A three-state model of the spin population of C6 in the p-benzosemiquinone anion, bounded by hand

The p-benzosemiquinone anion, C₆H₄O₂⁻, is the planar ring C(O)–CH–CH–C(O)–CH–CH, numbered 1 to 6 in that order, with O7 on C1 and O8 on C4. The ring atoms lie on a circle in the yz plane, with z pointing from its centre to C1 and numbers increasing from +z towards +y, and outside bonds are radial. Its bonds, and their symmetric copies, are C1–C2 = 1.45, C2–C3 = 1.38, C1–O7 = 1.27 and C–H = 1.09 Å. Take the Coulomb Hamiltonian Ĥ of 9 π electrons (48 more are frozen) in 8 orbitals: π₁² π₂² π₃² π₄² π₅¹ of Hartree–Fock (ROHF) in cc-pVDZ, and the 3 virtual π combinations closest to the STO-3G space. A is the spin population of C6, n↑ − n↓ on that atom for the largest S_z, averaged over its D₂h images. Atomic orbitals are the valence STO-3G functions, projected on the active orbitals and Löwdin-orthogonalized.

Keep only the ROHF determinant Φ and the normalized parts π₃ → π₇ of ĤΦ and π₅ → π₈ of AΦ. In that order, rounding defines a finite model. With rows separated by semicolons, the energy above Φ's, in 0.01 Eh, is
H = [0, 7, 0; 7, 55, −8; 0, −8, 43],
and A = 0.09701 + 0.001B, with
B = [0, 54, 116; 54, −27, 0; 116, 0, 43].
Enclose ⟨B⟩ in the lowest eigenvector ψ of H, whose eigenvalue is E₀. Bounds are rounded outwards.

The bounds on s² and 2sΔ, and the second proof's energy U, are rounded up before they are used. Widths and the percentage come from the printed numbers.

Without its first row and column, H has Gershgorin discs that start at 55 − 8 = 47 and 43 − 8 = 35. By interlacing, its second eigenvalue is at least β = 35. The discs of B give −170 ≤ B ≤ 170. A trial vector with mean energy U and variance σ² is within an angle of ψ whose sine s obeys s² ≤ σ²/(σ² + (β − U)²). If B has mean b and variance Δ² in it, splitting ψ along and across it gives b − 2sΔ − s²(b + 170) ≤ ⟨B⟩ ≤ b + 2sΔ + s²(170 − b).

Φ itself has U = b = 0, σ² = 7² = 49 and Δ² = 54² + 116² = 16372. So s² ≤ 49/(49 + 35²) ≈ 0.0385, 2sΔ ≤ 50.3, and ⟨B⟩ lies in [−57, 57].

First-order perturbation theory gives (1, −7/55, 0/43), and 20 times that rounds to v = (20, −3, 0). Then v·v = 409, Hv = (−21, −25, 24) and Bv = (−162, 1161, 2320), so U = −345/409 ≈ −0.84352, σ² = 1642/409 − U² ≈ 3.3031, b = −6723/409 ≈ −16.438 and Δ² = 6756565/409 − b² ≈ 16250. So s² ≤ 3.3031/(3.3031 + 35.844²) ≈ 0.00257, 2sΔ ≤ 13.0, and ⟨B⟩ lies in [−30, −2].

Correcting each entry but the first by its residual over H_ii − U gives (20, −3 + 27.5/55.8, −24/43.8), and 5 times that rounds to v = (100, −13, −3). Then v·v = 10178, Hv = (−91, 9, −25) and Bv = (−1050, 5751, 11471), so U = −9142/10178 ≈ −0.8982118, σ² = 8987/10178 − U² ≈ 0.076198, b = −214176/10178 ≈ −21.043 and Δ² = 165760342/10178 − b² ≈ 15840. So s² ≤ 0.076198/(0.076198 + 35.898²) ≈ 5.92×10⁻⁵, 2sΔ ≤ 1.94, and ⟨B⟩ lies in [−23.0, −19.0].

Correcting each entry but the first by its residual over H_ii − U gives (100, −13 + 2.7/55.9, −3 + 27.7/43.9), and 5 times that rounds to v = (500, −65, −12). Then v·v = 254369, Hv = (−455, 21, 4) and Bv = (−4902, 28755, 57484), so U = −228913/254369 ≈ −0.89992491, σ² = 207482/254369 − U² ≈ 0.0058084, b = −5009883/254369 ≈ −19.695 and Δ² = 4155289885/254369 − b² ≈ 15950. So s² ≤ 0.0058084/(0.0058084 + 35.9²) ≈ 4.51×10⁻⁶, 2sΔ ≤ 0.537, and ⟨B⟩ lies in [−20.3, −19.1].

A second proof needs no gap. If H + λB − L is positive, its mean in ψ gives λ⟨B⟩ ≥ L − E₀ ≥ L − U, with U = −0.89992 from the last v. Each L is just under the lowest eigenvalue of H + λB, found numerically, at the best of 12 round λ of each sign. For λ = 0.001 and L = −0.91986 that matrix is [0.91986, 7.054, 0.116; 7.054, 55.89286, −8; 0.116, −8, 43.96286]. Eliminating from the last row up, exactly but shown rounded, leaves [0.919554, 7.075109; 7.075109, 54.437086], and finally 0.919554 − 7.075109²/54.437086 ≈ 1×10⁻⁵. All pivots are positive, so ⟨B⟩ ≥ (−0.91986 + 0.89992)/0.001 = −19.94.

For λ = −0.001 and L = −0.88103 that matrix is [0.88103, 6.946, −0.116; 6.946, 55.90803, −8; −0.116, −8, 43.83803]. Eliminating from the last row up, exactly but shown rounded, leaves [0.880723, 6.924831; 6.924831, 54.44811], and finally 0.880723 − 6.924831²/54.44811 ≈ 8×10⁻⁶. All pivots are positive, so ⟨B⟩ ≤ (−0.88103 + 0.89992)/(−0.001) = −18.89.

The second proof's interval is 1.1 times narrower than the first proof's best. Together they put ⟨B⟩ in [−19.94, −19.1], and this model's ⟨A⟩ in [0.07707, 0.07791]. Diagonalization (uncertified) gives E₀ = −0.90004, a second eigenvalue of 39.2 against β = 35, and ⟨B⟩ = −19.413, of whose size the width is 4.3%. With all ²B₂g states of these orbitals, ⟨A⟩ would be 0.0843; the bounds cover neither the truncation nor the rounding.